Ising model on the three-layer bcc(100) film: how to share the energy among clusters

The infinite three-layer bcc(100) film consists of the integer points (x, y, z) with x ≡ y ≡ z mod 2 and z = 0, 2 (type A) or 1 (type B), with metric R² = x² + y² + z². Each site has a spin σ = ±1, and H = Σ J σᵢσⱼ − Σ h σᵢ, counting each pair once, with couplings labelled by symmetry class.

class | R² | example | pairs per site
1 | 3 | (0,0,0) to (1,1,1), A–B | 8/3
2 | 4 | (0,0,0) to (2,0,0), A–A, Δz = 0 | 4/3
2′ | 4 | (−1,1,1) to (1,1,1), B–B | 2/3

Bound the ground-state energy per site, E₀, for (J₁, J₂, J₂′, h) = (5, 5, 2, 7), (5, 4, 3, 16) and (−12, 10, 9, 17).

With spatial averages M = ⟨σ⟩ and C = ⟨σᵢσⱼ⟩, the energy per site is E = (8/3)J₁C₁ + (4/3)J₂C₂ + (2/3)J₂′C₂′ − (2/3)hM_A − (1/3)hM_B. If a cluster's energy ε averages to E over its symmetry images, then E₀ ≥ min ε. Equal shares divide each coefficient by the number of such terms in the cluster. Optimized shares, from a linear program, move weight between terms that are congruent under the lattice's symmetries. Consistent marginals also allow differences of congruent products that are not in H, which average to zero too. Every bound is checked exactly on all states. The clusters need not be nested, and a site's letter also stands for its value.

sites | cluster | terms in M_A, M_B, C₁, C₂, C₂′ | states up to symmetry
6 | a (0,0,0), b (2,0,0), c (1,−1,1), d (1,1,1), e (0,0,2), f (2,0,2) | 4, 2, 8, 2, 1 | 21
9 | a (0,−2,0), b (−2,0,0), c (0,0,0), d (2,0,0), e (0,2,0), f (−1,−1,1), g (1,−1,1), k (−1,1,1), l (1,1,1) | 5, 4, 12, 4, 4 | 102
10 | a (0,0,0), b (2,0,0), c (−1,−1,1), d (1,−1,1), e (3,−1,1), f (−1,1,1), g (1,1,1), k (3,1,1), l (0,0,2), m (2,0,2) | 4, 6, 16, 2, 7 | 204
13 | a (0,0,0), b (2,0,0), c (0,2,0), d (2,2,0), e (1,−1,1), f (−1,1,1), g (1,1,1), k (3,1,1), l (1,3,1), m (0,0,2), o (2,0,2), p (0,2,2), r (2,2,2) | 8, 5, 24, 8, 4 | 708

The 6-site cluster can be checked by hand. The table below lists its states up to symmetry, with their sums of the terms in M_A, M_B, C₁, C₂, C₂′, and their energies.
For (5, 5, 2, 7), equal shares for (M_A, M_B, C₁, C₂, C₂′) are (−7/6, −7/6, 5/3, 10/3, 4/3), which gives ε₁ ≥ −8.
For (5, 4, 3, 16), equal shares are (−8/3, −8/3, 5/3, 8/3, 2), which gives ε₂ ≥ −34/3.
For (−12, 10, 9, 17), equal shares are (−17/6, −17/6, −4, 20/3, 6), which gives ε₃ ≥ −89/3.

abcdef | sums of its terms | 6ε₁ | 3ε₂ | 6ε₃
++++++ | 4, 2, 8, 2, 1 | 86 | 14 | −178
+++++− | 2, 2, 4, 0, 1 | 20 | −6 | −128
++++−− | 0, 2, 0, 2, 1 | 34 | 6 | 82
+++−++ | 4, 0, 0, 2, −1 | 4 | −22 | −24
+++−+− | 2, 0, 0, 0, −1 | −22 | −22 | −70
+++−−− | 0, 0, 0, 2, −1 | 32 | 10 | 44
++−−++ | 4, −2, −8, 2, 1 | −46 | −34 | 274
++−−+− | 2, −2, −4, 0, 1 | −32 | −14 | 132
++−−−− | 0, −2, 0, 2, 1 | 62 | 38 | 150
+−+++− | 0, 2, 0, −2, 1 | −46 | −26 | −78
+−++−+ | 0, 2, 0, −2, 1 | −46 | −26 | −78
+−++−− | −2, 2, −4, 0, 1 | −32 | −14 | 132
+−+−+− | 0, 0, 0, −2, −1 | −48 | −22 | −116
+−+−−+ | 0, 0, 0, −2, −1 | −48 | −22 | −116
+−+−−− | −2, 0, 0, 0, −1 | 6 | 10 | −2
+−−−+− | 0, −2, 0, −2, 1 | −18 | 6 | −10
+−−−−+ | 0, −2, 0, −2, 1 | −18 | 6 | −10
+−−−−− | −2, −2, 4, 0, 1 | 76 | 58 | 8
−−++−− | −4, 2, −8, 2, 1 | −18 | −2 | 342
−−+−−− | −4, 0, 0, 2, −1 | 60 | 42 | 112
−−−−−− | −4, −2, 8, 2, 1 | 170 | 110 | 26

For (5, 5, 2, 7), take σ = −1 only where x + y ≡ 0 mod 4 (6-site cell). Its moments (M_A, M_B, C₁, C₂, C₂′) are (0, 0, 0, −1, −1), so E₀ ≤ −8. The table gives a lowest state of each cluster under equal shares, and its lower bounds. Gaps, in brackets, are relative to the ordering energy (a uniformly random configuration’s energy minus this one’s), 8. Consistent marginals gain nothing over optimized shares on these clusters. An entry “same” repeats the bound to its left.

sites | lowest state | equal | optimized
6 | +−+−+− | −8 | same
9 | ++−+++−−+ | −54/5 (35%) | −8
10 | +−−++−+++− | −853/63 (69%) | −8
13 | +−−+++−+++−−+ | −47/5 (18%) | −8

So E₀ = −8. On 9 sites equal shares pick ++−+++−−+, which, averaged over the cluster's symmetries, gives ⟨c⟩ = −1 but ⟨a⟩ = 1, although these are congruent.

For (5, 4, 3, 16), take σ = +1 on type A and σ = −1 on type B. Its moments are (1, −1, −1, 1, 1), so E₀ ≤ −34/3. Gaps, in brackets, are relative to the ordering energy, 34/3. Consistent marginals gain nothing over optimized shares on these clusters.

sites | lowest state | equal | optimized
6 | ++−−++ | −34/3 | same
9 | ++−+++−−+ | −206/15 (21%) | −34/3
10 | +−−++−+++− | −814/63 (14%) | −34/3
13 | ++++−−−−−++++ | −34/3 | same

So E₀ = −34/3.

For (−12, 10, 9, 17), take σ = +1 everywhere. Its moments are (1, 1, 1, 1, 1), so E₀ ≤ −89/3. Gaps, in brackets, are relative to the ordering energy, 89/3. Consistent marginals gain nothing over optimized shares on these clusters.

sites | lowest state | equal | optimized
6 | ++++++ | −89/3 | same
9 | ++−++++++ | −457/15 (2.7%) | −89/3
10 | ++++++++++ | −89/3 | same
13 | +++++++++++++ | −89/3 | same

So E₀ = −89/3.

The linear programs for the two largest clusters took 0.09 s on 10 sites and 0.2 s on 13 sites.